Consistent marginals for the spin-½ Ising chain with a three-spin term

Each site n ∈ ℤ has a spin Sₙ of length ½ (ħ = 1), and

H = Σₙ [SˣₙSˣₙ₊₁ + 3 (SˣₙSᶻₙ₊₁Sˣₙ₊₂ + SʸₙSᶻₙ₊₁Sʸₙ₊₂)].

Bound the ground-state energy per site, e, by requiring a cluster's density matrix to look translation invariant.

Gaps and percentages come from the printed, rounded numbers, unless stated otherwise.

On S₁S₂S₃, sharing each term equally among its copies gives

K = (1/2) (Sˣ₁Sˣ₂ + Sˣ₂Sˣ₃) + 3 (Sˣ₁Sᶻ₂Sˣ₃ + Sʸ₁Sᶻ₂Sʸ₃),

whose translates add up to H. The sectors of K begin at −(3 + √13)/8 ≈ −0.8257 for even parity of the number of steps down from all spins up and −0.75 for odd. So e ≥ −0.8257 (bounds are verified and rounded outwards). Averaged over translations, the true state has the same reduced density matrix (marginal) on S₁S₂ and S₂S₃, and minimizing ⟨K⟩ under that condition raises the bound to −0.7918. To see what matters, each row below requires one more operator to have the same mean on all its copies in the cluster. Each was picked for its gain and simplicity, from up to 13 tried at that step.

operator | copies' means in the previous optimal density matrix | e ≥ | part of the full gain so far
Sᶻₙ | 0.00, −0.42, 0.00 | −0.7918 | 100%

The multipliers of these conditions add terms that cancel between translates. Rounded, they give the certificate

K′ = 0.5 Sˣ₁Sˣ₂ + 0.5 Sˣ₂Sˣ₃ + 3 (Sˣ₁Sᶻ₂Sˣ₃ + Sʸ₁Sᶻ₂Sʸ₃) + 0.04 Sᶻ₁ − 0.08 Sᶻ₂ + 0.04 Sᶻ₃.

On ↑↑↑, ↑↓↓, ↓↑↓, ↓↓↑ the matrix is [[0, 0.125, 0, 0.125], [0.125, 0.04, 0.125, −0.75], [0, 0.125, −0.08, 0.125], [0.125, −0.75, 0.125, 0.04]]. The sectors of K′ begin at −0.79321 for even parity and −0.79 for odd. So e ≥ −0.7933. The last row's −0.7918 uses the multipliers before rounding, in a separate certificate.

On S₁…S₅, equal shares give −0.6509, and equal marginals on S₁…S₄ and S₂…S₅ give −0.5850.

operator | copies' means in the previous optimal density matrix | e ≥ | part of the full gain so far | lost if only this row is dropped (from unrounded values)
SˣₙSᶻₙ₊₁Sˣₙ₊₂ + SʸₙSᶻₙ₊₁Sʸₙ₊₂ | −0.171, −0.219, −0.171 | −0.6320 | 29% | 75%
SˣₙSˣₙ₊₁ | −0.19, −0.06, −0.06, −0.19 | −0.58631 | 98% | 56%
Sᶻₙ | 0.14, −0.03, 0.00, −0.03, 0.14 | −0.58631 | 98% | 2%
SʸₙSʸₙ₊₁ | 0.064, 0.000, 0.000, 0.064 | −0.5850 | 100% | 2%

Rounded, the multipliers of these conditions give

K″ = 0.5 Sˣ₂Sˣ₃ + 0.5 Sˣ₃Sˣ₄ + 1.5 (Sˣ₁Sᶻ₂Sˣ₃ + Sʸ₁Sᶻ₂Sʸ₃) + 1.5 (Sˣ₃Sᶻ₄Sˣ₅ + Sʸ₃Sᶻ₄Sʸ₅).

The multiplier of Sᶻₙ rounds to zero. The multiplier of SʸₙSʸₙ₊₁ rounds to zero. The sectors of K″ begin at −√22/8 ≈ −0.586302 for even parity and −√22/8 ≈ −0.586302 for odd. So e ≥ −0.58631. The last row's −0.5850 uses the multipliers before rounding, in a separate certificate.

Matrix-product states of bond dimension χ give e ≤ −0.421 (χ = 2), −0.519 (χ = 4), −0.531 (χ = 8) and −0.533 (χ = 16 to 32). The best product state found has −0.336, so the correlation energy is about 0.197. The table's three lower bounds impose no condition, equal means for the terms of H, and equal marginals. The gap from the third to −0.533 is given relative to the correlation energy.

cluster | states | no condition | terms of H | marginals | gap | time
S₁S₂S₃ | 8 | −0.8257 | −0.8257 | −0.7918 | 131% | 0.01 s
S₁…S₄ | 16 | −0.778 | −0.778 | −0.771 | 121% | 0.01 s
S₁…S₅ | 32 | −0.6509 | −0.58631 | −0.5850 | 26% | 0.02 s
S₁…S₆ | 64 | −0.608 | −0.580 | −0.576 | 22% | 0.04 s
S₁…S₇ | 128 | −0.612 | −0.577 | −0.575 | 21% | 0.4 s

Hence −0.575 ≤ e ≤ −0.533. The lower bound comes from the marginals on S₁…S₇, by a separate certificate that is not printed. On S₁…S₇, operators outside H close 5% of the gap left at −0.577.

uncertified mean | optimum on 3 spins | on 7 | trial state
SˣₙSˣₙ₊₁ | −0.084 | −0.088 | −0.098
SˣₙSᶻₙ₊₁Sˣₙ₊₂ + SʸₙSᶻₙ₊₁Sʸₙ₊₂ | −0.236 | −0.162 | −0.145
Sᶻₙ | −0.003 | −0.013 | 0.007

The optimum has entropy 0.99 bits on S₁S₂S₃ but 1.92 on S₁S₂, a drop that no translation-invariant state can have. On S₁…S₇ the drop is 0.83 bits.

With coefficient g on O = SˣₙSᶻₙ₊₁Sˣₙ₊₂ + SʸₙSᶻₙ₊₁Sʸₙ₊₂, equal marginals within S₁…S₆ and freshly optimized trial states with χ ≤ 16 give:

g | e ≥ | e ≤ | product state | gap | ⟨O⟩ at the optimum | in the trial state
0.75 | −0.2741 | −0.2668 | −0.2583 | 86% | −0.059 | −0.044
1.5 | −0.348 | −0.330 | −0.279 | 35% | −0.138 | −0.118
3 | −0.576 | −0.533 | −0.336 | 22% | −0.162 | −0.145
4.5 | −0.826 | −0.757 | −0.401 | 19% | −0.170 | −0.152
6 | −1.083 | −0.986 | −0.469 | 19% | −0.173 | −0.154